Local energies of the spin-½ compass sawtooth chain

Each cell n ∈ ℤ has spins aₙ and bₙ of length ½ (ħ = 1), and

H = Σₙ [aˣₙbˣₙ + bˣₙaˣₙ₊₁ − 2 aᶻₙaᶻₙ₊₁].

Bound the ground-state energy per cell, e, by Barta's inequality with Jastrow functions.

Bounds are rounded outwards (lower ones down, upper ones and ⟨H⟩ up), but a fraction's decimal after ≈ is rounded to the nearest. Gaps come from the printed bounds.

Turning every aₙ by π about z leaves no positive off-diagonal element. The ground state is then nonnegative, so for any ψ > 0, e is an average of the local energy Hψ/ψ per cell over configurations, and at least its minimum. A pattern lists the sites in the order a₁, b₁, a₂, … and repeats.

For ψ = 1 the local energy is −1 on ↑↑, 0 on ↑↑↓↑ and −1/3 on ↑↑↑↑↓↑, and a search of all patterns finds nothing lower than −1.

For ψ = Πₙ u^(2 aᶻₙaᶻₙ₊₁), lowering aᶻₙ and lowering bᶻₙ multiplies ψ by u^(−2aᶻₙ₋₁ − 2aᶻₙ₊₁); lowering aᶻₙ and raising bᶻₙ, by u^(−2aᶻₙ₋₁ − 2aᶻₙ₊₁); lowering bᶻₙ and lowering aᶻₙ₊₁, by u^(−2aᶻₙ − 2aᶻₙ₊₂); lowering bᶻₙ and raising aᶻₙ₊₁, by u^(2aᶻₙ + 2aᶻₙ₊₂) (with the values before the move).

pattern | local energy | at u = 3/2
↑↑ | −0.5 − 0.5u⁻² | −0.7222
↑↑↓↑ | 0.5 − 0.5u² | −0.6250
↑↑↑↑↓↑ | −1/6 − (1/6)u² | −0.5417

Each piece of the local energy depends on at most five consecutive spins, so a configuration is a path through overlapping words, and the lowest is a cycle. The table shows a few, including the lowest from a search of them all, the pattern ↑↑, so e ≥ −13/18 ≈ −0.7222.

For ψ = Πₙ u^(2 aᶻₙaᶻₙ₊₁) v^(2 aᶻₙaᶻₙ₊₂), lowering aᶻₙ and lowering bᶻₙ multiplies ψ by u^(−2aᶻₙ₋₁ − 2aᶻₙ₊₁) v^(−2aᶻₙ₋₂ − 2aᶻₙ₊₂); lowering aᶻₙ and raising bᶻₙ, by u^(−2aᶻₙ₋₁ − 2aᶻₙ₊₁) v^(−2aᶻₙ₋₂ − 2aᶻₙ₊₂); lowering bᶻₙ and lowering aᶻₙ₊₁, by u^(−2aᶻₙ − 2aᶻₙ₊₂) v^(−2aᶻₙ₋₁ − 2aᶻₙ₊₃); lowering bᶻₙ and raising aᶻₙ₊₁, by u^(2aᶻₙ + 2aᶻₙ₊₂) v^(2aᶻₙ₋₁ + 2aᶻₙ₊₃).

pattern | local energy | at u = 3/2, v = 8/7
↑↑ | −0.5 − 0.5u⁻²v⁻² | −0.6701
↑↑↓↑ | 0.5 − 0.5u²v⁻² | −0.3613
↑↑↑↑↓↑ | −1/6 − (1/6)u²v² | −0.6565
↑↑↑↓↓↓↓↑ | −0.5v² | −0.6531

With words of nine spins, the search finds no cycle below the pattern ↑↑, so e ≥ −193/288 ≈ −0.6701.

A matrix-product state of bond dimension 32 gives e ≤ −0.636. Each row below optimizes one factor for every product of z components of its type and of even degree. Distances count places in the order above. The factors printed above were simplified, so a row of the same type can do better. A gap is the distance to −0.636 as a fraction of |e| ≈ 0.636.

products | factors | e ≥ | gap | some lowest patterns | ⟨H⟩ in ψ | time
pairs, distance ≤ 1 | 2 | −1 | 57% | ↑↑, ↑↓ | −0.49999 | 0.01 s
pairs, distance ≤ 2 | 4 | −0.708 | 11% | ↑↑, ↑↓, ↑↑↑↓ | −0.621 | 0.01 s
pairs, distance ≤ 3 | 6 | −0.708 | 11% | ↑↑, ↑↓, ↑↑↑↓ | −0.621 | 0.02 s
pairs, distance ≤ 4 | 8 | −0.667 | 4.9% | ↑↑, ↑↓, ↑↑↑↓ | −0.6302 | 0.03 s
pairs, distance ≤ 5 | 10 | −0.667 | 4.9% | ↑↑, ↑↓, ↑↑↑↓ | −0.6302 | 0.05 s
pairs, distance ≤ 6 | 12 | −0.657 | 3.3% | ↑↑, ↑↓, ↑↑↑↓ | not computed | 0.3 s
degree ≤ 4, distance ≤ 3 | 8 | −0.708 | 11% | ↑↑, ↑↓, ↑↑↑↓ | −0.621 | 0.01 s
degree ≤ 4, distance ≤ 4 | 16 | −0.667 | 4.9% | ↑↑, ↑↓, ↑↑↑↓ | −0.6302 | 0.07 s

So local energies and that state give −0.657 ≤ e ≤ −0.636. The lower bound comes from the optimized factors of the row “pairs, distance ≤ 6”, by a separate certificate that is not printed. For comparison, locally translation-invariant density matrices on eight spins give e ≥ −0.654 (0.6 s). Altogether, with those density matrices, −0.654 ≤ e ≤ −0.636.